Is there a bond in the 12oφ state of OH⁸⁺?

An electron in ℝ³ has H = −½Δ − 8/r_A − 1/r_B in atomic units, with A and B fixed R apart. In ξ = (r_A+r_B)/R and η = (r_B−r_A)/R, the level that becomes 12o in the united atom, 12oφ, has axial angular momentum m = 3, no node in ξ and 8 nodes in η. With its energy E(R), does W = E + 8/R have a well, or dip under its limit at infinite R?

Bounds are rounded outwards (lower ones down, upper ones up), with distances after "good to" rounded up. The percentage and the limit on t come from the printed numbers, and are rounded down.

The levels 4fφ, 5gφ, … differ only in η nodes and never cross. At large R the first 8 go to A's n = 4 to 11, so 12oφ ends at −2/9 on A, with n = 12 and parabolic numbers n₁ = 0, n₂ = 8. There W ≈ −2/9 + 7/R − 18/R² − 2169/(8R³) (uncertified), which repels at long range through the charges 1 and 7 of the fragments.

With E = −2p²/R², 2r_Ar_B(H−E) is the sum of X = −∂(ξ²−1)∂ + 9/(ξ²−1) + p²(ξ²−1) − 9Rξ on ξ > 1 and Y = −∂(1−η²)∂ + 9/(1−η²) + p²(1−η²) − 7Rη on |η| < 1. X's lowest eigenvalue α and Y's ninth β grow with p and cancel at the level, so 12oφ lies above a trial energy exactly when α + β > 0 there. On Laguerre and Legendre series, X and Y are diagonal plus a sum of squares. Dropping the squares beyond a cut gives exact floors under α and β, and zeroing the coefficients beyond it gives ceilings. At R = 31, cuts at N Laguerre and L Legendre terms give:
N | L | W ≥ | W ≤ | above −2/9?
2 | 12 | −0.407 | 0.037 | undecided
3 | 14 | −0.173 | 0.006 | yes
3 | 16 | −0.120 | −0.010 | yes
3 | 18 | −0.039 | −0.019 | yes
4 | 20 | −0.029 | −0.023 | yes
4 | 23 | −0.025 | −0.024 | yes

By the virial theorem the product RE falls as R grows, with slope −⟨−½Δ⟩. So a floor under E at R keeps W ≥ −2/9 inwards as far as (RE + 8)/(−2/9). From R = 120:
E(120) ≥ −0.232, so RW ≥ 120×(−0.232) + 8 = −19.84, good to 90.
E(90) ≥ −0.236, so RW ≥ 90×(−0.236) + 8 = −13.24, good to 60.
E(60) ≥ −0.246, so RW ≥ 60×(−0.246) + 8 = −6.76, good to 31.
E(31) ≥ −0.283, so RW ≥ 31×(−0.283) + 8 = −0.773, good to 4.
E(4) ≥ −0.283, so RW ≥ 4×(−0.283) + 8 = 6.868, which isn't negative.
These 5 steps (70 ms) prove W ≥ −2/9 for all R ≤ 120. They exclude neither a well above −2/9 nor one beyond 120. The 7/R alone would allow steps of 7/(2/9) ≈ 31.5; the first is 30, and the shortest but the last 27.

At R = 31, E ≤ −0.2822 lies at least 0.0599 under −2/9, which is at least 23.2% of the repulsion 8/31. Multiplying both charges by t and dividing R by t multiplies E by t² and the repulsion by t³, so 12oφ would dip under its limit for t < 0.232.